Density-matrix bounds for cyclic N₃H₃ as the orbital space grows

The model geometry is Cs, with these bond lengths in Å: N1–N2, N2–N3 1.43; N1–N3 1.43; N1–H1, N3–H3 1.02; N2–H2 1.02. Angles: H2–N2–N1 106°, H1–N1–N2 105°. Dihedrals: N3–N2–N1–H1 −105°, H2–N2–N1–N3 about −100°. H(M) is the Coulomb Hamiltonian of 10 electrons in the 5 highest filled orbitals of restricted Hartree–Fock/def2-SVP and the first M − 5 of their MP2 natural virtual orbitals, with 7 inner orbitals (5 a′, 2 a″) kept full. This finite model is defined by its integrals in double precision, and its lower bounds say nothing about the continuum.

Orbitals (Cs labels; main atomic weights; outer means beyond the valence shells):
1 (a′): σ(N2–H2); N2 2p 37%, N1/N3 2p 35%
2 (a″): σ(N–N, N–H); N1/N3 2p 49%, N2 2p 36%
3 (a′): σ(N1–N3); N1/N3 2p 79%, N2 2p 12%
4 (a′): mixed; N2 2p 54%, N1/N3 2p 25%
5 (a″): mixed; N1/N3 2p 73%, N1/N3 2s 13%
6 (a″): σ*(N1–N2, N2–N3); N1/N3 2p 62%, N2 2p 37%
7 (a′): σ*(N1–N2, N2–N3); N2 2p 43%, N1/N3 2p 32%
8 (a″): σ*(N1–N3); N1/N3 2p 56%, N1/N3 2s 17%, non-valence 22%
9 (a′): partly outer N2 p
10 (a′): outer N1/N3 p
11 (a″): partly outer N1/N3 p

E(M) is its lowest singlet eigenvalue, in millihartree (mEh) from the Hartree–Fock determinant Φ, at −164.8127 hartree. How tight are the lower bounds at M = 6, 7, 8, 9, 10 and 11, and does a bound for one space hold in the next?

Energy bounds are rounded outwards (lower ones down, upper ones up), and the tabulated MP2, CCSD and CCSD(T) energies towards E. The gaps and percentages that follow come from the printed numbers, and are rounded up where marked ≤.

⟨H⟩ is linear in the one- and two-electron density matrices (the moments), so its minimum under conditions that every state obeys is a lower bound, here certified in interval arithmetic. The minimizing moments are called the optimum. With annihilators a, occupations n = a†a and their total N, ⟨B†B⟩ ≥ 0 for any linear combination B of monomials aa (D), a†a† (Q) or a†a (G). For aaa (T1) or a†aa (T2), the three-electron terms cancel in ⟨B†B + BB†⟩ ≥ 0. The moments are spin-invariant, and obey the sum rules ⟨X(N − 10)⟩ = ⟨XS_z⟩ = 0 for X = 1 or a†a.

The MP2 occupations of orbitals 6 to 11 are 0.036, 0.020, 0.016, 0.012, 0.010, 0.0086. Full CI gives the trial states Ψ, which are numerically exact.
M | determinants | totally symmetric singlet functions | distinct moments | E ≤
6 | C(6,5)² = 36 | 12 | 201 | −19.6559
7 | C(7,5)² = 441 | 104 | 353 | −45.4261
8 | C(8,5)² = 3,136 | 600 | 580 | −68.781
9 | C(9,5)² = 15,876 | 2,676 | 906 | −88.202
10 | C(10,5)² = 63,504 | 9,772 | 1,358 | −104.05
11 | C(11,5)² = 213,444 | 30,592 | 1,957 | −117.23

Lower bounds, each with its gap over the correlation energy −E(M) and its seconds (– was not run):
M | DQ | DQG | DQG+T1 | DQG+T1+T2
6 | −19.6560 (≤ 0.00051%, 0.05) | −19.6560 (≤ 0.00051%, 0.1) | −19.6560 (≤ 0.00051%, 0.2) | −19.6560 (≤ 0.00051%, 0.7)
7 | −104.1 (129%, 0.1) | −46.889 (3.2%, 0.3) | −46.451 (2.3%, 0.6) | −45.4587 (0.072%, 2.8)
8 | −334 (386%, 0.2) | −74.22 (7.9%, 0.4) | −71.65 (4.2%, 1.1) | −69.076 (0.43%, 7.8)
9 | −564 (539%, 0.7) | −96.62 (9.5%, 1.0) | −92.05 (4.4%, 3.3) | −88.611 (0.46%, 26)
10 | −736 (607%, 1.4) | −118.57 (14%, 2.7) | −110.59 (6.3%, 7.0) | –
11 | −1062 (806%, 4.6) | −134.62 (15%, 6.3) | −125.85 (7.4%, 18) | –
At M = 6 there are only two holes, for which Q is exact.

At M = 7 (moments are uncertified), the DQG optimum violates T2, for example on orbitals 1 [σ(N2–H2)] and 4 [mixed]. Take B₁ = a†₁↓a₄↑a₁↑ and B₂ = a†₄↓a₄↑a₁↑ (braces are anticommutators).
rounded mean of | Ψ | DQG
{B₁†, B₁} = n₁↑(1−n₁↓)n₄↑ + (1−n₁↑)n₁↓(1−n₄↑) = n₁↓ − n₁↑n₁↓ + n₁↑n₄↑ − n₁↓n₄↑ | 0.003459 | 0.003321
{B₂†, B₂} = n₁↑n₄↑(1−n₄↓) + (1−n₁↑)(1−n₄↑)n₄↓ | 0.002007 | 0.001801
{B₁†, B₂} = −[n₁↑n₄↑ − (1−n₁↑)(1−n₄↑)]a†₄↓a₁↓ = (1 − n₁↑ − n₄↑)a†₄↓a₁↓ | −0.002566 | −0.002483
In the last column the cross term's size exceeds the Cauchy–Schwarz limit √(0.003321×0.001801) = 0.002446. For B = 2B₁ + 3B₂, ⟨B†B + BB†⟩ = 4×0.003321 + 9×0.001801 − 12×0.002483 = −0.000303, against 0.001107 in Ψ. Alone, this 2×2 block gives E ≥ −46.887, closing 0.1% of the gap.

At M = 8, the DQG optimum violates T1, for example on orbitals 1 [σ(N2–H2)], 3 [σ(N1–N3)], 4 [mixed] and 6, 7 [σ*(N1–N2, N2–N3)]. Take B₁ = a₇↑a₆↑a₃↑, B₂ = a₇↑a₆↑a₄↑ and B₃ = a₇↑a₆↑a₁↑.
rounded mean of | Ψ | DQG
{B₁†, B₁} = n₃↑n₆↑n₇↑ + (1−n₃↑)(1−n₆↑)(1−n₇↑) = 1 − n₃↑ − n₆↑ − n₇↑ + n₃↑n₆↑ + n₃↑n₇↑ + n₆↑n₇↑ | 0.00507 | 0.00482
{B₂†, B₂} = n₄↑n₆↑n₇↑ + (1−n₄↑)(1−n₆↑)(1−n₇↑) | 0.00135 | 0.00134
{B₃†, B₃} = n₁↑n₆↑n₇↑ + (1−n₁↑)(1−n₆↑)(1−n₇↑) | 0.00137 | 0.00122
{B₁†, B₂} = [n₆↑n₇↑ − (1−n₆↑)(1−n₇↑)]a†₃↑a₄↑ = −(1 − n₆↑ − n₇↑)a†₃↑a₄↑ | 0.00131 | 0.00172
{B₁†, B₃} = [n₆↑n₇↑ − (1−n₆↑)(1−n₇↑)]a†₃↑a₁↑ = −(1 − n₆↑ − n₇↑)a†₃↑a₁↑ | −0.00172 | −0.00209
{B₂†, B₃} = [n₆↑n₇↑ − (1−n₆↑)(1−n₇↑)]a†₄↑a₁↑ = −(1 − n₆↑ − n₇↑)a†₄↑a₁↑ | −0.00016 | 0.00017
For B = 2B₁ − 2B₂ + 3B₃, the last column gives ⟨B†B + BB†⟩ = 4×0.00482 + 4×0.00134 + 9×0.00122 − 8×0.00172 − 12×0.00209 − 12×0.00017 = −0.00526, against 0.00881 in Ψ. Alone, this 3×3 block gains next to nothing.

At M = 8, the DQG optimum violates T2, for example on orbitals 3 [σ(N1–N3)], 6 [σ*(N1–N2, N2–N3)] and 8 [σ*(N1–N3)]. Take B₁ = a†₃↓a₈↑a₆↑, B₂ = a†₈↓a₆↑a₃↑ and B₃ = a†₈↓a₈↑a₃↑.
rounded mean of | Ψ | DQG
{B₁†, B₁} = (1−n₃↓)n₆↑n₈↑ + n₃↓(1−n₆↑)(1−n₈↑) = n₃↓ − n₃↓n₆↑ − n₃↓n₈↑ + n₆↑n₈↑ | 0.9643 | 0.9621
{B₂†, B₂} = n₃↑n₆↑(1−n₈↓) + (1−n₃↑)(1−n₆↑)n₈↓ | 0.0169 | 0.0188
{B₃†, B₃} = n₃↑n₈↑(1−n₈↓) + (1−n₃↑)(1−n₈↑)n₈↓ | 0.0042 | 0.0020
{B₁†, B₂} = [n₆↑ + (1−n₆↑)]a†₈↑a†₈↓a₃↓a₃↑ = a†₈↑a†₈↓a₃↓a₃↑ | −0.0406 | −0.0405
{B₁†, B₃} = −[n₈↑ + (1−n₈↑)]a†₆↑a†₈↓a₃↓a₃↑ = −a†₆↑a†₈↓a₃↓a₃↑ | −0.0399 | −0.0396
{B₂†, B₃} = [n₃↑(1−n₈↓) − (1−n₃↑)n₈↓]a†₆↑a₈↑ = (n₃↑ − n₈↓)a†₆↑a₈↑ | 0.0064 | 0.0057
For B = B₁ − 5B₂ + 22B₃, the last column gives ⟨B†B + BB†⟩ = 0.9621 + 25×0.0188 + 484×0.0020 + 10×0.0405 − 44×0.0396 − 220×0.0057 = −0.1913, against 0.6620 in Ψ. Alone, this 3×3 block gains next to nothing.

At M = 9, the DQG optimum violates T1, for example on orbitals 1 [σ(N2–H2)], 3 [σ(N1–N3)], 4 [mixed] and 9 [partly outer N2 p]. Take B₁ = a₉↑a₃↓a₁↑ and B₂ = a₉↑a₄↑a₃↓.
rounded mean of | Ψ | DQG
{B₁†, B₁} = n₁↑n₃↓n₉↑ + (1−n₁↑)(1−n₃↓)(1−n₉↑) = 1 − n₁↑ − n₃↓ − n₉↑ + n₁↑n₃↓ + n₁↑n₉↑ + n₃↓n₉↑ | 0.0053 | 0.0035
{B₂†, B₂} = n₃↓n₄↑n₉↑ + (1−n₃↓)(1−n₄↑)(1−n₉↑) | 0.0021 | 0.0014
{B₁†, B₂} = −[n₃↓n₉↑ − (1−n₃↓)(1−n₉↑)]a†₁↑a₄↑ = (1 − n₃↓ − n₉↑)a†₁↑a₄↑ | 0.0030 | 0.0028
In the last column the cross term's size exceeds the Cauchy–Schwarz limit √(0.0035×0.0014) = 0.0022. For B = B₁ − B₂, ⟨B†B + BB†⟩ = 0.0035 + 0.0014 − 2×0.0028 = −0.0007, against 0.0014 in Ψ. Alone, this 2×2 block gains next to nothing.

The best bounds enclose the fall in E at each step. The last two columns name the first trial state that lies below the smaller space's lower bound.
step | at least | at most | undercuts DQG | undercuts DQ
6 → 7 | −19.6560 − (−45.4261) = 25.7701 | −19.6559 − (−45.4587) = 25.8028 | M = 7 | M = 7
7 → 8 | −45.4587 − (−68.781) = 23.3223 | −45.4261 − (−69.076) = 23.6499 | M = 8 | M = 11
8 → 9 | −69.076 − (−88.202) = 19.126 | −68.781 − (−88.611) = 19.83 | M = 9 | none here
9 → 10 | −88.611 − (−104.05) = 15.439 | −88.202 − (−110.59) = 22.388 | M = 10 | none here
10 → 11 | −110.59 − (−117.23) = 6.64 | −104.05 − (−125.85) = 21.8 | none here | none here
So a bound does not carry over: the best one for M = 6, 7, 8, 9 or 10 is provably false in the next space.

Floating-point approximations, and the side of E(M) on which the bounds put them:
M | MP2 | CCSD | CCSD(T)
6 | −12.7 above | −19.6559 undecided | −19.6559 undecided
7 | −32.1 above | −45.232 above | −45.360 above
8 | −51.4 above | −68.15 above | −68.600 above
9 | −70.9 above | −87.29 above | −87.92 above
10 | −86.8 above | −102.93 above | −103.67 above
11 | −98.8 above | −115.85 above | −116.80 above
With all 45 virtual orbitals, MP2 gives −220.5.